Five neutrons in the 0i13/2 shell with a Gaussian force: bounds on the lowest I = 7/2 level

Five neutrons occupy one j = 13/2 orbit, a finite basis of 14 states, as in the simplest model of ¹⁸⁷Pb on a ¹⁸²Pb core. In MeV,
H = −2 n₀ − 1.59 n₂ − 0.94 n₄ − 0.36 n₆ + 0.1 n₈ + 0.55 n₁₀ + 1.4 n₁₂,
where n_J counts the pairs of angular momentum J = 0, 2, …, 12. The pair energies come, scaled and rounded, from an attraction ∝ exp(−r²/μ²) in even partial waves, and a repulsion half as strong in odd ones, with μ = 2 in units of the oscillator length. Bound E, the lowest of the five levels with total spin I = 7/2.

Bounds are rounded outwards (lower ones down, upper ones up), and the certificate's collected terms down. Gaps and percentages come from the printed numbers.

⟨H⟩ depends only on the mean n_J ≥ 0, so minimizing it under any conditions that every state obeys bounds E from below. There are 5·4/2 = 10 pairs, so E ≥ 10·(−2) = −20. Written as a sum over pairs, I² fixes X = 6 n₂ + 20 n₄ + 42 n₆ + 72 n₈ + 110 n₁₀ + 156 n₁₂ at I(I + 1) + 5·3·j(j + 1) = 63/4 + 2925/4 = 747. These sum rules give −3.72, at n₀ = 271/52 and n₁₂ = 249/52.

The square of the rank-k multipole operator (k = 2, …, 13) can't be negative. Recoupled into pairs, it is G_k = 5 + 2 Σ R_k(J) n_J ≥ 0, with R_k(J) = −14{13/2 13/2 J; 13/2 13/2 k} (a 6j symbol). With v particles unpaired (the seniority), the quasi-spin Casimir gives n₀ = (5 − v)(11 − v)/28. The levels divide into 1 with v = 3 and 4 with v = 5, so n₀ ≤ 4/7.

Of these 13 inequalities the minimum violates seven. Each step imposes the violated one that raises the bound most. Only the closest runners-up are named, and bounds come from the unrounded minima.
1. G₃ = 5 − (48620 n₀ + 31603 n₂ + 2105 n₄ − 19994 n₆ − 16654 n₈ + 10725 n₁₀ + 17303 n₁₂)/24310 is −8.83 there. Imposing G₃ ≥ 0 gives E ≥ −1.55, at n₀ ≈ 2.293, n₈ ≈ 2.652 and n₁₀ ≈ 5.055. In its place, G₁₃ (which was −5.4) would give −2.04, n₀ ≤ 4/7 would give −2.38 and G₅ (which was −9.3) would give −2.94.
2. Imposing n₀ ≤ 4/7 gives E ≥ −1.31, at n₀ = 4/7, n₂ ≈ 2.11, n₈ ≈ 1.87 and n₁₀ ≈ 5.45. In its place, G₉ (which was −3.2) would give −1.42, G₇ (which was −1.4) would give −1.51 and G₁₁ (which was −0.65) would give −1.52.
Now all 13 hold. For a certificate, subtract the conditions with rounded multipliers, collect terms, and give all 10 pairs the lowest coefficient:
H ≥ H − 0.23 G₃ − 0.137 (4/7 − n₀) − 0.0187 (X − 747)
≥ 12.7406 − 1.4030 n₀ − 1.4032 n₂ − 1.2941 n₄ − 1.3346 n₆ − 1.4040 n₈ − 1.4056 n₁₀ − 1.3535 n₁₂
≥ 12.7406 − 10·1.4056 ≥ −1.32. The unrounded certificate, which isn't printed, proves the stronger −1.31.
Leaving out one group at a time, the linear program falls to −2.38 without the odd-rank G_k and to −1.42 without seniority, and can spare the even-rank G_k.

Trial states in this sector bound E from above. The one of seniority 3, with n_J ≈ 0.57, 0.59, 1.49, 1.25, 1.69, 3.24, 1.18, gives E ≤ −0.33. One of greatest G₂, with n_J ≈ 0.09, 1.51, 1.80, 1.01, 1.91, 1.11, 2.56, gives E ≤ −0.25. The best I = 7/2 vector in 93 determinants (10 ms), with n_J ≈ 0.14, 1.74, 0.89, 0.77, 2.09, 3.17, 1.20, gives E ≤ −0.52. The best vector's excess of 0.80 MeV over −1.32 comes from the certificate's terms (multiplier times value in the unrounded state), led by 0.23·2.19 for G₃ (63%), 0.1115·0.885 for n₄ (12%), 0.0521·1.20 for n₁₂ (8%), 0.137·0.431 for (4/7 − n₀) (7%) and 0.071·0.767 for n₆ (7%). The other 3% is rounding and smaller terms.

For O of the form a†a†a† (T1) or a†a†a (T2), the three-body terms of O†O + OO† ≥ 0 cancel, which leaves 34 matrix conditions on the n_J, of size ≤ 7. Step 2 violates 13, above all T2 at rank 5/2. That one implies 47 n₀ + 13 n₂ + 158 n₄ + 11 n₆ + 88 n₈ − 58 n₁₀ + 14 n₁₂ ≥ 0, where step 2 has −97, and this cut alone gives −1.28. With all 34, a minimum (uncertified) has n_J ≈ 0.57, 1.71, 0.40, 0.17, 2.22, 4.50, 0.43.
conditions | E ≥ | gap | time
sum rules | −3.72 | 98% | <1 ms
linear program | −1.31 | 24% | <1 ms
+ T1 | −1.31 | 24% | 20 ms
+ T2 | −1.01 | 15% | 50 ms
Gaps to the upper bound are shares of the 3.28 MeV of binding below 2.76, the mean energy of all states. So −1.01 ≤ E ≤ −0.52 MeV, with the lower bound from the T2 row, whose own certificate isn't printed.

Nearby spins have these numbers of levels, two lower bounds and upper bound.
I | levels | linear program | + T1, T2 | E ≤
1/2 | 1 | −1.47 | −0.98 | −0.11
3/2 | 3 | −1.53 | −1.23 | −0.32
5/2 | 5 | −1.44 | −1.14 | −0.40
7/2 | 5 | −1.31 | −1.01 | −0.52
9/2 | 7 | −1.14 | −0.85 | −0.45
11/2 | 7 | −0.94 | −0.65 | −0.44
13/2 | 8 | −0.79 | −0.61 | −0.32
15/2 | 8 | −0.41 | −0.13 | 0.25
The ground state lies at or below −0.52. Run on all 22 possible spins, listed or not, the linear program leaves I ≤ 13/2 for it, the least bound among the rest being −0.41 at I = 15/2. Adding T1 and T2 excludes no more.